Certifying the spin gap of a C₁₂H₁₂ non-Kekulé diradical with one pentagon in the Hubbard model

The molecule is C₁₂H₁₂, with the SMILES [CH2]C(=C)C=C1C(=C)C=C([CH2])C1=C. Its 12 carbons, numbered in that order, have one π orbital each, and the 12 bonds are 1–2–3, 4–5–6–7, 8–9–10, 11–12, 2–4, 5–11, 6–8 and 9–11. The Hamiltonian is H = −t Σ hᵢⱼ + U Σ nᵢ↑nᵢ↓, where hᵢⱼ = Σσ (c†ᵢσ cⱼσ + h.c.) hops along a bond. Here t = 1 and U = 2, so energies are in units of t.

For 12 π electrons in this finite lattice model, E(S) is the lowest energy with total spin S. Which spin lies lowest, and by how much?

Bounds are rounded outwards (lower ones down, upper ones up). Gaps and ratios come from the rounded numbers.

The Hückel levels are −2.3858, −1.7812, −1.3219, −1.0776, −0.4140, 0 (twice), 0.4734, 0.7180, 1.6464, 1.9611 and 2.1816, so 12 free electrons leave an open shell, with two in the two orbitals at 0. That level is spanned by |1⟩ − |3⟩ and |7⟩ − |8⟩ + |10⟩, which share no atom. The odd ring on atoms 5, 6, 8, 9 and 11 puts the graph outside Lieb's theorem. The table has the first four of the seven possible spins.

S | multiplets | free electrons | E(S) ≤ (Lanczos vector)
0 | 226,512 | −13.96 | −9.3583
1 | 382,239 | −13.96 | −9.3460
2 | 196,625 | −13.07 | −8.8097
3 | 44,044 | −11.28 | −7.6672

The trial states suggest Δ = E(1) − E(0) ≈ 0.0123, but a positive lower bound on Δ needs a lower bound on E(1) above −9.3583. We minimize ⟨H⟩ over moments for which ⟨A†B⟩ is a positive semidefinite matrix, and verify the dual solution in interval arithmetic. The sector enters as ⟨A†Z⟩ = 0 for Z = Σnᵢ − 12 and the total Sᶻ − S and S⁺, which annihilate a multiplet's top state. Moments are averaged over the symmetry (1↔3). Rung 0 draws A and B from 1, cᵢσ, nᵢ, nᵢ↑nᵢ↓, cᵢ↑cᵢ↓ and the spins Sᵢ, and each later rung adds a family, all together with adjoints, spin-rotated images and i ↔ j.

rung | added | moments | seconds | E(0) ≥ | E(1) ≥ | Δ ≥ | Δ ≤
0 | – | 413 and 758 | 1 | −13.9589 | −13.9589 | −4.6006 | 4.6129
1 | nᵢ↓cᵢ↑ on the 12 atoms | 580 and 1092 | 1.4 | −10.0822 | −9.8992 | −0.5409 | 0.7362
2 | Sᶻᵢcⱼ↑ + S⁻ᵢcⱼ↓ on the 12 bonds | 1188 and 2354 | 9.8 | −9.6614 | −9.5699 | −0.2116 | 0.3154
3 | nᵢcⱼ↑ on the 12 bonds | 2131 and 4271 | 50 | −9.6360 | −9.5480 | −0.1897 | 0.2900

No rung proves Δ > 0: the last leaves 0.2020 between the bounds on E(1), which is 16 times the expected gap. The differences of each rung's two lower bounds, 0.1830, 0.0915 and 0.0880 from rung 1 on, are only estimates. At rung 1, a rotation-invariant mixture with only ⟨S²⟩ ≥ 2 has 580 moments and gives E(1) ≥ −10.0822, a loss of 0.1830. Keeping Sᶻ = 1 but dropping the condition on S⁺ gives −9.8992, with no loss at these digits.

Some uncertified moments at rung 3, beside the symmetry-averaged trial states', are:

moment | S = 0, optimum | S = 0, trial | S = 1, optimum | S = 1, trial
⟨Sᶻ₁⟩ | 0.000 | 0.000 | 0.267 | 0.284
⟨Sᶻ₂⟩ | 0.000 | 0.000 | −0.048 | −0.059
⟨Sᶻ₄⟩ | 0.000 | 0.000 | 0.038 | 0.015
⟨Sᶻ₅⟩ | 0.000 | 0.000 | 0.005 | −0.016
⟨Sᶻ₆⟩ | 0.000 | 0.000 | −0.028 | −0.047
⟨Sᶻ₇⟩ | 0.000 | 0.000 | 0.178 | 0.200
⟨Sᶻ₈⟩ | 0.000 | 0.000 | 0.156 | 0.206
⟨Sᶻ₉⟩ | 0.000 | 0.000 | −0.030 | −0.055
⟨h₁₂⟩ | 1.144 | 1.178 | 1.149 | 1.183
⟨h₂₄⟩ | 0.908 | 0.823 | 0.901 | 0.805
⟨h₄₅⟩ | 1.337 | 1.405 | 1.306 | 1.419
⟨h₅₆⟩ | 0.796 | 0.757 | 0.797 | 0.727
⟨h₅,₁₁⟩ | 0.810 | 0.758 | 0.828 | 0.769
⟨h₆₇⟩ | 1.283 | 1.308 | 1.276 | 1.333
⟨h₆₈⟩ | 1.032 | 1.025 | 1.033 | 1.018
⟨h₈₉⟩ | 1.042 | 1.023 | 1.047 | 1.032
electrons per orbital at −0.4140 | 1.753 | 1.807 | 1.692 | 1.812
electrons per orbital at 0.0000 | 1.010 | 1.000 | 1.007 | 1.000
electrons per orbital at 0.4734 | 0.201 | 0.169 | 0.260 | 0.163
electrons per orbital at 0.7180 | 0.127 | 0.135 | 0.147 | 0.133

For other values of U the first rungs give these lower bounds on Δ.

U | E(0) ≤ | E(1) ≤ | difference | rung 1 | rung 2
1 | −11.420 | −11.414 | 0.006 | −0.196 | −0.083
4 | −6.469 | −6.453 | 0.016 | −1.020 | −0.390
8 | −3.715 | −3.704 | 0.011 | −1.103 | −0.382
16 | −1.936 | −1.930 | 0.006 | −0.755 | −0.225